Error bounds on the dipole moment μ_z of 1,8-naphthyridine

1,8-Naphthyridine, C₈H₆N₂, has the SMILES c1cnc2ncccc2c1, whose order numbers its heavy atoms. It is held planar, with these (y, z) in Å and their images under y → −y: C1 (2.40, −0.39), C2 (2.29, 1.03), N3 (1.15, 1.69), C4 (0, 0.97), C8 (−1.25, −1.13), C9 (0, −0.47). Hydrogens lie on the outer bisectors, with C–H = 1.09 Å. Ĥ is the Coulomb Hamiltonian of 8 of its 10 valence π electrons (60 electrons in all are frozen) in 8 orbitals: π₂² π₃² π₄² π₅² of Hartree–Fock (RHF) in 6-31G, and the lowest 4 of the 5 virtual π combinations closest to the STO-3G space. Its rounded integrals define a finite-basis problem, not the continuum one. Energies are in mEh, with totals counted from E(RHF) = −415.159 Eh. The Fock levels are π₂ −489 (19% each on C2 and C6), π₃ −441 (18% each on C10 and C8), π₄ −341, π₅ −341, π₆ 132 (19% each on C10 and C8), π₇ 181 (23% on C4), π₈ 253 (16% each on C10 and C8) and π₉ 344 (18% each on C1 and C7). Percentages are uncertified weights of orbitals on atoms and, below, of vectors in excitations i → a of the RHF determinant (only the largest are listed).

ψ is the lowest of 900 ¹A₁ states (in C₂v), and A is the dipole moment μ_z, Σqz over all charges q, about the centre of nuclear charge (in D). Operators are projected on these states. Enclose ⟨A⟩ in ψ from the means E, a and standard deviations σ, Δ of Ĥ, A in trial states φ: configuration interaction truncated by excitation rank. A sharp floor under the second level may be used. Bounds are rounded outwards. Widths are taken from the printed bounds; other table entries, intermediate steps and diagnostics use unrounded values.

As an exception, ratios quoted in the text come from the printed numbers. Bounds on sin θ and the margin after ± are rounded up, and the worst-case cos θ down.

The one-electron matrix of A has the rounded eigenvalues −6.88, −3.77, −3.56, −2.67, 3.23, 3.29, 3.65, 6.71, and the frozen electrons add −5.66. Filling the unrounded ones from either end with 4 pairs gives A₋ = −39.5 ≤ A ≤ A₊ = 28.1. Shell by shell, RHF gives −5.661 (frozen electrons) − 2×1.501 (π₂) + 2×1.235 (π₃) + 2×0.465 (π₄) + 2×0.049 (π₅) ≈ −5.17. The determinant's Δ² = 2×3.50² (π₄ → π₆) + 2×3.42² (π₅ → π₇) + 2×3.06² (π₃ → π₈) + … ≈ 8.18², and its σ² = 248² is 12% π₃ π₄ → π₆ π₈, 11% π₄ π₅ → π₆ π₇ and 7.7% π₃ π₅ → π₇ π₈. The second ¹A₁ level (70% π₄ → π₆), rounded down, is β = 231. A verified Cholesky factorization of Ĥ − β plus a rank-one term proves that only ψ lies below it (this step needs the whole matrix, and is not timed below).

Write ψ = φ cos θ + χ sin θ, with χ ⊥ φ. Any admixture of levels above β adds to the spread of φ's energy, so (Temple, Eckart) tan θ ≤ σ/(β − E), which for CISD is 92.18/(231 + 75.6): at worst, sin θ = 0.2880 and cos θ = 0.9576. If B ⪰ 0 has mean b in φ, Cauchy–Schwarz gives ⟨B⟩ ≥ ⟨ψ|B|φ⟩²/b ≥ (b cos θ − Δ sin θ)²/b for a positive bracket (Weinhold). Here a = −5.11 and Δ = 6.862. For B = A + 39.5 the bracket is 34.39×0.9576 − 6.862×0.2880 = 30.96, so ⟨A⟩ ≥ −39.5 + 30.96²/34.39 ≈ −11.7. For B = 28.1 − A the bracket is 33.21×0.9576 − 6.862×0.2880 = 29.83, so ⟨A⟩ ≤ 28.1 − 29.83²/33.21 ≈ 1.4. Without Δ, the bound a ± (A₊ − A₋) sin θ = −5.11 ± 19.5 is 3.0 times as wide.

The same steps for each trial state, with the milliseconds taken to find it, give:
φ | dimension | ms | E | σ | a | Δ | sin θ ≤ | lower | upper
RHF | 1 | <0.1 | 0.0 | 248 | −5.17 | 8.18 | 0.732 | −30.7 | 19.8
CISD | 81 | 0.4 | −75.6 | 92.2 | −5.11 | 6.86 | 0.288 | −11.7 | 1.4
CISDT | 289 | 3 | −76.5 | 86.6 | −5.09 | 6.80 | 0.272 | −11.1 | 0.8
CISDTQ | 611 | 15 | −81.9 | 19.2 | −5.09 | 6.62 | 0.0612 | −6.1 | −4.1
CISDTQ5 | 819 | 44 | −81.9 | 17.1 | −5.08 | 6.61 | 0.0546 | −6.0 | −4.2
CISDTQ56 | 891 | 51 | −82.1 | 1.77 | −5.08 | 6.60 | 0.00565 | −5.17 | −5.00

⟨A⟩ is negative, as CISDTQ is the first to prove. The width at CISDTQ56 is 2.1 times 0.0807, the distance from RHF's −5.1655 to the uncertified true −5.0848.

Diagonalization (uncertified) gives E₀ = −82.07 and ⟨A⟩ = −5.085, and locates the slack. For some of the trial states, the table compares the bound on sin θ that an exact E₀ would allow with the true value, and then shows what the error χ is made of and how much it changes ⟨A⟩:
φ | E − E₀ | Eckart's √((E − E₀)/(β − E₀)) | true sin θ | χ | cosine of χ and (A − a)φ | linear term, sin 2θ ⟨χ, Aφ⟩ | ⟨A⟩ − a
CISD | 6.5 | 0.15 | 0.078 | 71% quadruples | 0.031 | 0.033 | 0.030
CISDT | 5.6 | 0.14 | 0.071 | 86% quadruples | 0.011 | 0.011 | 0.0093
CISDTQ | 0.17 | 0.024 | 0.0094 | 71% 6-fold excitations | 0.014 | 0.0018 | 0.0016
CISDTQ5 | 0.14 | 0.021 | 0.0082 | 95% 6-fold excitations | 0.0013 | 0.00014 | 9.6×10⁻⁵
CISDTQ56 | 0.0010 | 0.0019 | 0.00059 | 79% 8-fold excitations | 0.0012 | 9.1×10⁻⁶ | 8.2×10⁻⁶

At CISDT, the bound on sin θ is 3.8 times the truth: it allows for an error only 313 above E₀, while the root-mean-square excitation is 1230. For CISDT, (A − a)φ is 87% singles and χ mainly quadruples, and taking the two as parallel overstates the linear term 91-fold.

With CISDTQ56's sin θ ≤ 0.00565, other observables are bounded too:
observable | range | RHF | a | Δ | lower | upper
electric field gradient at N5, Σq(3x² − r²)/r⁵ over all other charges q, about that nucleus, averaged over its C₂v images (in a.u.) | [−1.75, 2.39] | 0.771 | 0.785 | 0.868 | 0.774 | 0.795
kinetic energy, ½Σp² over the 8 active electrons (in Eh) | [8.87, 17.57] | 9.131 | 9.339 | 0.777 | 9.329 | 9.348